Dicke model of 20 + 1 qubits with a diamagnetic term and a direct dipole coupling

Qubits with Pauli matrices X, Y, Z form groups of N = 20 and 1, and Σₛ sums over group s. They couple to an untruncated mode through q = a + a† and yₛ = ΣₛXᵢ/√Nₛ. In units of a's quantum,
H = a†a + 0.75Σ₁Zᵢ + 2Σ₂Zᵢ + 0.25q² + 0.2qy₁ + 0.6qy₂ − 0.25y₁².
Enclose the ground energy E over all spin sectors, and ⟨q²⟩.

Bounds and percentage ranges are rounded outwards (lower ends down, upper ends up), and product states' energies are rounded up. Gaps and percentage errors come from the printed numbers.

With |A|² = A†A, a†a = |a − a†|²/4 + q²/4 − 1/2, so the commuting coordinates x = (q, y₁, y₂) have the potential xᵀKx/4, with K = [2, 0.4, 1.2; 0.4, −1, 0; 1.2, 0, 0]. The qubits' splittings are Δ = 1.5, 4. If each group were an oscillator (Holstein–Primakoff), the squared frequencies would be the eigenvalues of diag(1, 1.5, 4)(K + diag(0, 1.5, 4)), so z³ − 18.75z² + 39.5z − 15.84 = 0 and z ≈ 0.531, 1.82, 16.4. The unrounded roots estimate E as (Σ√z − 6.5)/2 − 17 ≈ −17.1865. A product state with ⟨X⟩ = 0, 0, and each mode in its best Gaussian state, gives E ≤ −17.0428. Ritz's method on 992 permutation-symmetric states about it gives E ≤ −17.1729, a gain of C ≈ 0.130.

From below, subtract |A|²/4 for one operator A on each mode and each qubit, as if the ground state were a Gaussian in x.
For a: A = (a − a†) + 1.32q + 0.18y₁ + 0.23y₂. Its commutator leaves (1.32 − 1)/2 = 0.16.
For a qubit of group 1: A = −icY + 1.26(X − y₁/√20) + (0.22q + 0.74y₁ − 0.01y₂)/√20. Its own X has the weight 1.26 + (0.74 − 1.26)/20 = 1.234, so c = 1.5/1.234 ≈ 1.21556 makes the commutator supply 0.75Z. In the sum over the group, Σ(X − y/√N)² = N − y² and its cross terms cancel, so the group costs 20(c² + 1.26²)/4 ≤ 15.326.
For the single qubit: A = −icY + 0.44q − 0.02y₁ + 2.02y₂, with c = 4/2.02. Adding 2.04²(y₂² − 1)/4 = 0 makes its cost (c² + 2.04²)/4 ≤ 2.0207.
Let W's rows be the linear forms in x that end each A. What is left of K is
K + diag(0, 1.26², 2.04²) − WᵀW = [0.0156, 0.0084, 0.0098; 0.0084, 0.0072, 0.0064; 0.0098, 0.0064, 0.0282].
That is positive semidefinite, with the nonzero pivots 0.016, 0.0027, 0.022, so E ≥ 0.16 − 15.326 − 2.0207 = −17.1867.

With more digits, and with parts of W left out:
restriction | lower bound | gap/C | time
no x in the mode's A (adiabatic) | −17.810 | 4.9 | 10 ms
W diagonal | −17.965 | 6.1 | 10 ms
no q in the qubits' A | −17.321 | 1.1 | 10 ms
no y in the mode's A | −17.224 | 0.39 | 10 ms
no restriction | −17.1747 | 0.014 | 10 ms
The oscillator estimate is too low by 9.0% to 11% of C.

Re-optimized squares give H + 0.05q² ≥ −17.135 and H − 0.05q² ≥ −17.2174. Subtracting E ≤ −17.1729 and dividing shows 0.758 ≤ ⟨q²⟩ ≤ 0.89 in the ground state, where a's vacuum has 1.

With one thing changed, and C taken afresh in each row:
change | product state's ⟨X⟩ | its energy | oscillator estimate | E | gap/C
mode–qubit couplings × 0.25 | 0, 0 | −17.04289 | −17.11419 | [−17.10620, −17.10569] | 0.0081
× 0.5 | 0, 0 | −17.04289 | −17.12744 | [−17.11899, −17.11837] | 0.0082
× 0.75 | 0, 0 | −17.04289 | −17.15074 | [−17.14124, −17.14031] | 0.0095
× 1.5 | 0, 0 | −17.0428 | −17.3254 | [−17.2925, −17.2828] | 0.040
× 2 | 0.397, 0.673 | −17.189 | unstable | [−17.615, −17.525] | 0.27
each N × 4 | 0, 0 | −68.04289 | −68.18649 | [−68.18327, −68.18262] | 0.0047
each N × 20 | 0, 0 | −340.04289 | −340.18649 | [−340.18583, −340.18568] | 0.0011